An infinite buckled honeycomb sheet of SrSe, with a cell of 8.8 bohr and model ions

The sheet has two axes of 8.8 bohr at 120°, and each cell holds Sr at (1/3, 2/3, 0.85) and Se at (2/3, 1/3, −0.85), given as two fractions of those axes and a height z in bohr. The atoms are clamped model ions, with Z = 2, r_c = 1.95 for Sr, and Z = 6, r_c = 0.85 for Se. They repel as point charges, and attract an electron by −Z[erf(2r/r_c + 2) + erf(2r/r_c − 2)]/2r. Electrons, N = 8 per cell, move in all of three-dimensional space with kinetic energy p²/2 and repulsion 1/r (atomic units). Bound the ground-state energy per cell, e, in the limit of large periodic supercells. Then do the same for a second geometry (checkerboard sheet), with N = 8. That sheet has two perpendicular axes of 7.8 bohr, and each cell holds Sr at (0, 0, 0) and Se at (1/2, 1/2, 0), given as two fractions of those axes and a height z in bohr.

Bounds are rounded outwards (lower ones down, upper ones up). Gaps, percentages and bounds on energy differences come from the printed numbers.

From below. Replace the repulsion by erf(r/s)/r with s = 1.7, which is smaller and has a positive Fourier transform. Its energy then lies above its tangent at any reference charge (Onsager). Neutralize each ion by Gaussian clouds ∝ exp(−r²/w²), with the charges Sr 2 (w = 3.7); Se 3.5 (w = 1.6) + 2.5 (w = 1.5). The electrons become independent, and a cloud of charge q adds q erf(r/√(w² + s²))/r to its ion's potential, which makes it short-ranged:

r | 0.5 | 1 | 2 | 3 | 5
Sr | 0.48 | 0.38 | −0.016 | −0.16 | −0.033
Se | 1.4 | −1.4 | −0.66 | −0.13 | −0.0026

The constants per cell are −N/(s√π) = −2.655 for the electrons' self-energy, −7.707 for the clouds', and 0.588 from the leftover repulsions Σqq′ erfc(d/√(w² + w′² + s²))/d between sites at distance d. They come from these pairs, at unrounded d:

pair | d | number per cell | energy
Sr–Se | 5.358 | 3 | 0.553
Sr–Sr | 8.800 | 3 | 0.032
Sr–Se | 10.30 | 3 | 0.003
others | – | – | 0.0002

Neumann walls can only lower the levels, so cut space at a centred slab of thickness 12. Outside it the potential exceeds −0.031, so nothing there lies below the Fermi level, −0.168. Each screened ion's potential is negative from the walls on, so adding its mirror images lowers the potential inside and makes it periodic. Those bands are certified with 2012 cosine and plane waves, where a Schur complement for the others costs 0.0071, and on 100 k-points, where concavity in k costs 0.0091. With both allowances they sum to at least −2.331, and the occupied ones, with all but the farthest waves' part of that complement, are:

band | near k = 0 | sampled range | electrons | energy
1 | −0.610 | −0.610 to −0.607 | 2 | −1.217
2 | −0.179 | −0.209 to −0.179 | 2 | −0.397
3 | −0.173 | −0.195 to −0.173 | 2 | −0.365
4 | −0.173 | −0.176 to −0.168 | 2 | −0.342
The energies total −2.321. Concavity, the farthest waves and rounding take off another 0.010.

From above. Take Bloch orbitals that vanish on the walls (1861 waves, periodic parts frozen around each of 25 k-points). Confining the electric field to the slab can only raise its energy (Thomson), which bounds the electrostatics by an Ewald sum over mirror images, whose cores only repel. The freezing damps exchange at separation r by no more than a factor 1 − (r/20)², and what lies beyond is negative and dropped.

trial state | kinetic | ions and Hartree ≤ | exchange ≤ | e ≤ | time
unpolarized | 3.409 | −11.058 | −2.204 | −9.85 | 15 s

The lower bound depends on the clouds as follows, each with its own s. The sums list the three constants in the order above, and gaps are relative to the trial state's exchange energy.

clouds | s | constants + bands | e ≥ | gap to −9.85, over 2.204 | time
points (w = 0) | 2.4 | −1.881 − 9.403 + 0.011 − 2.072 | −13.35 | 159% | 25 s
Sr 2 (w = 3.7); Se 6 (w = 1.6) | 1.7 | −2.655 − 7.587 + 0.595 − 2.464 | −12.12 | 103% | 20 s
Sr 2 (w = 3.7); Se 3.5 (w = 1.6) + 2.5 (w = 1.5) | 1.7 | −2.655 − 7.707 + 0.588 − 2.331 | −12.11 | 103% | 21 s

At fixed clouds, s trades two losses, measured here in the best trial state: the dropped repulsion erfc(r/s)/r, mirror images included, and the energy of the density's fluctuations about its mean.

s | dropped repulsion | fluctuations | constants + bands | e ≥
0.77 | 0.217 | 3.84 | −5.862 − 9.128 + 0.456 − 0.478 | −15.02
1.2 | 0.525 | 1.93 | −3.761 − 8.515 + 0.504 − 0.880 | −12.66
1.7 | 1.02 | 1.05 | −2.655 − 7.707 + 0.588 − 2.331 | −12.11
2.1 | 1.49 | 0.705 | −2.149 − 7.072 + 0.677 − 3.891 | −12.44
2.5 | 1.98 | 0.499 | −1.805 − 6.483 + 0.787 − 5.486 | −12.99

The walls can also be moved in. The spreads are the electrons' uncertified rms z.

slab | potential outside ≥ | e ≥ (Neumann) | spread | e ≤ (Dirichlet) | spread
8 | −0.20 | −12.25 | some at the floor | −9.68 | 1.45
10 | −0.079 | −12.13 | 1.60 | −9.82 | 1.57
12 | −0.031 | −12.11 | 1.57 | −9.85 | 1.64

So −12.11 ≤ e ≤ −9.85, a gap of 0.283 per electron. Per cell it is 103% of the trial exchange energy and 23% of the upper bound's size. Narrowing the slab to 8 costs 0.14 below and 0.17 above, and there the proved floor outside, which is not sharp, limits the Fermi level. At s = 1.7 the two losses make up 45.1% and 46.5% of the gap, and the band sum's allowances 0.7%, which leaves 7.7% for the rest.

The second sheet. With s = 1.8 and the clouds Sr 2 (w = 3.4); Se 6 (w = 1.5), the pair terms include 0.513 from 4 Sr–Se at 5.515, 0.032 from 2 Sr–Sr at 7.800 and 0.002 from 2 Sr–Sr at 11.03. In a slab of 10, the floor outside is −0.032 and the bands fill to −0.173:

band | parity | near k = 0 | sampled range | electrons | energy
1 | even in z | −0.634 | −0.634 to −0.626 | 2 | −1.259
2 | even in z | −0.189 | −0.237 to −0.189 | 2 | −0.444
3 | even in z | −0.188 | −0.228 to −0.183 | 2 | −0.398
4 | odd in z | −0.195 | −0.195 to −0.173 | 2 | −0.367
The energies total −2.468. Concavity, the farthest waves and rounding take off another 0.014.

trial state | kinetic | ions and Hartree ≤ | exchange ≤ | e ≤ | time
unpolarized | 3.513 | −11.116 | −2.263 | −9.86 | 7 s

clouds | s | constants + bands | e ≥ | gap to −9.86, over 2.263 | time
points (w = 0) | 2.4 | −1.881 − 9.403 + 0.010 − 2.087 | −13.37 | 155% | 3 s
Sr 2 (w = 3.4); Se 6 (w = 1.5) | 1.8 | −2.508 − 7.740 + 0.548 − 2.482 | −12.19 | 103% | 3 s
Sr 1.1 (w = 3.4) + 0.9 (w = 3.5); Se 3.4 (w = 1.6) + 2.6 (w = 1.5) | 1.8 | −2.508 − 7.577 + 0.582 − 2.682 | −12.19 | 103% | 3 s

s | dropped repulsion | fluctuations | constants + bands | e ≥
0.81 | 0.250 | 3.52 | −5.572 − 9.408 + 0.376 − 0.396 | −15.00
1.3 | 0.641 | 1.65 | −3.472 − 8.617 + 0.443 − 0.894 | −12.54
1.8 | 1.19 | 0.913 | −2.508 − 7.740 + 0.548 − 2.482 | −12.19
2.2 | 1.70 | 0.616 | −2.052 − 7.073 + 0.660 − 4.114 | −12.58
2.7 | 2.38 | 0.405 | −1.672 − 6.324 + 0.842 − 6.171 | −13.33

slab | potential outside ≥ | e ≥ (Neumann) | spread | e ≤ (Dirichlet) | spread
6 | −0.34 | −13.03 | some at the floor | −9.38 | 1.13
8 | −0.100 | −12.24 | 1.39 | −9.77 | 1.31
10 | −0.032 | −12.19 | 1.36 | −9.86 | 1.42

So −12.19 ≤ e ≤ −9.86, a gap of 0.291 per electron. Per formula unit, the second energy minus the first lies between −2.34 and 2.25, though the upper bounds alone differ by −0.01.